How many s, p, d, f and g electrons does At²²⁺ have?

The astatine ion At²²⁺ has 63 electrons and a fixed nucleus, with H = Σᵢ(−½∇ᵢ² − 85/rᵢ) + W (continuum, nonrelativistic, atomic units), where W sums 1/rᵢⱼ over 1953 pairs. Let n count the electrons with orbital angular momentum l. Bound ⟨n⟩ in an exact ground state, of energy E.

Bounds are rounded outwards (lower ones down, upper ones up). The gap and percentages come from the printed numbers.

The Hartree–Fock determinant [Kr] 4d¹⁰ 4f¹⁴ 5s² 5p ²P° gives E ≤ −21082. So for any number t, a lower bound L on H + tn gives, in the ground state, t⟨n⟩ ≥ L − E ≥ L + 21082. Smearing the 63 electrons to Gaussians of width s lowers their repulsion, and their difference from a screening charge (charges q shaped like exp(−r²/a²)) has a positive Coulomb energy. Dropping that square gives Onsager's inequality W ≥ Σᵢu(rᵢ) − D, with u(r) = maxₛ[Σq erf(r/√(a² + s²))/r − 1/(√(2π)s)] and D = ΣΣqq′/√(π(a² + a′²)). That leaves independent electrons, whose lowest levels we add up. At t = 0, (q, a) = (1.9, 0.018), (6.9, 0.053), (17.2, 0.14), (36.3, 0.36) gives D ≤ 6978.28 (the unrounded sum of self-energies near 80.0, 358, 843, 1460 and cross terms near 264, 261, 216, 895, 777, 1824). At a few radii, with one term for each Gaussian and the smeared electron's self-energy last, adding the terms as rounded:

r | best s | u(r) | screened charge 85 − ru
0.01 | 0.012 | 92 + 142 + 138 + 114 − 33 = 453 | 80.5
0.03 | 0.018 | 57 + 127 + 135 + 113 − 22 = 410 | 72.7
0.1 | 0.038 | 19.0 + 66.9 + 115.3 + 110.3 − 10.5 = 301.0 | 54.9
0.3 | 0.088 | 6.3 + 23.0 + 56.7 + 90.5 − 4.5 = 172.0 | 33.4
1 | 0.37 | 1.90 + 6.90 + 17.19 + 36.08 − 1.08 = 60.99 | 24.0

Lower bounds on the filled levels of −½∇² − 85/r + u are 1s² −3176.08, 2s² −561.75, 2p⁶ −544.10, 3s² −153.04, 3p⁶ −144.31, 3d¹⁰ −127.68, 4s² −51.23, 4p⁶ −47.23, 4d¹⁰ −39.69, 4f¹⁴ −29.26, 5s² −23.81, 5p −22.15, so E ≥ −14451.15 − 6978.28 ≥ −21430. That gap, 348 or 1.7% of the upper bound's size, gets divided by t, so t can't be small, while a large t distorts the atom.

The term tn shifts every level of one l by t, so t > 0 bounds the count from below and t < 0 from above. Each time the screening is refitted and the levels are refilled. An l that the determinant leaves empty is only lowered. The table has the best t tried from a round series, and, if that gives information, a smaller and a larger one.

l | t | L | count
s | 200 | −20296 | ≥ 3.9
s | 500 | −19096 | ≥ 3.9
s | 1000 | −17982 | ≥ 3.1
s | −20 | −21646 | ≤ 28.2
s | −50 | −22185 | ≤ 22.1
s | −100 | −23752 | ≤ 26.7
p | 70 | −20409 | ≥ 9.6
p | 150 | −19524 | ≥ 10.3
p | 300 | −18624 | ≥ 8.1
p | −20 | −21885 | ≤ 40.2
p | −50 | −22869 | ≤ 35.8
p | −100 | −25102 | ≤ 40.2
d | 50 | −20696 | ≥ 7.7
d | 100 | −20196 | ≥ 8.8
d | 200 | −19859 | ≥ 6.1
d | −20 | −21932 | ≤ 42.5
d | −50 | −23007 | ≤ 38.5
d | −100 | −25215 | ≤ 41.4
f | 3000 | −21249 | ≥ −0.1 (no information)
f | −20 | −21746 | ≤ 33.2
f | −50 | −22516 | ≤ 28.7
f | −100 | −24259 | ≤ 31.8
g | −15 | −21441 | ≤ 24.0
g | −30 | −21591 | ≤ 17.0
g | −70 | −22609 | ≤ 21.9

With the s levels lowered by 50, (q, a) = (4.1, 0.026), (17.2, 0.099), (27.4, 0.31), (12.7, 2.2) gives D ≤ 5579.87 and, per electron, the lower bounds 1s² −3255.17, 2s² −640.09, 2p⁶ −572.37, 3s² −230.90, 3p⁶ −172.21, 3d¹⁰ −155.70, 4s² −122.89, 5s² −87.00, 6s² −71.56, 4p⁶ −68.92, 7s² −63.63, 4d¹⁰ −61.63, 8s² −59.20, 9s² −56.58, 10s² −54.95, 11s² −53.87, 12s² −53.12, 13s −52.56, so H + tn ≥ −16604.78 − 5579.87 ≥ −22185. Compared with t = 0, the filling has 2 more in 6s, 2 more in 7s, 2 more in 8s, 2 more in 9s, 2 more in 10s, 2 more in 11s, 2 more in 12s and 1 more in 13s, with 14 fewer in 4f and 1 fewer in 5p. Hence the s count is ≤ (−22185 + 21082)/(−50) ≤ 22.1.

With the d levels raised by 100, (q, a) = (2.7, 0.021), (9, 0.068), (26.2, 0.19), (24.8, 0.55) gives D ≤ 6474.18 and, per electron, the lower bounds 1s² −3190.20, 2s² −573.53, 2p⁶ −556.40, 3s² −162.51, 3p⁶ −153.92, 4s² −57.99, 4p⁶ −54.01, 3d¹⁰ −37.56, 4f¹⁴ −36.28, 5s² −26.05, 5p⁶ −24.29, 5f⁵ −17.05, so H + tn ≥ −13721.05 − 6474.18 ≥ −20196. Compared with t = 0, the filling has 5 more in 5p and 5 more in 5f, with 10 fewer in 4d. Hence the d count is ≥ (−20196 + 21082)/100 ≥ 8.8.

With the f levels lowered by 50, (q, a) = (2.4, 0.02), (8.7, 0.064), (27.7, 0.19), (23.3, 0.67) gives D ≤ 6101.10 and, per electron, the lower bounds 1s² −3199.06, 2s² −581.65, 2p⁶ −564.60, 3s² −169.80, 3p⁶ −161.30, 3d¹⁰ −145.13, 4f¹⁴ −92.28, 5f¹⁴ −69.85, 4s² −63.71, 6f⁵ −61.79, so H + tn ≥ −16413.91 − 6101.10 ≥ −22516. Compared with t = 0, the filling has 14 more in 5f and 5 more in 6f, with 6 fewer in 4p, 10 fewer in 4d, 2 fewer in 5s and 1 fewer in 5p. Hence the f count is ≤ (−22516 + 21082)/(−50) ≤ 28.7.

Taking the best rows, and that each count lies between 0 and 63:

l | determinant | certified
s | 2 + 2 + 2 + 2 + 2 | 3.9 to 22.1
p | 6 + 6 + 6 + 1 | 10.3 to 35.8
d | 10 + 10 | 8.8 to 38.5
f | 14 | 0.0 to 28.7
g | 0 | 0.0 to 17.0

The lower bounds account for 23.0 of the 63 electrons, or 37%. The table shows a positive mean count for s, p and d, and leaves that open for f and g.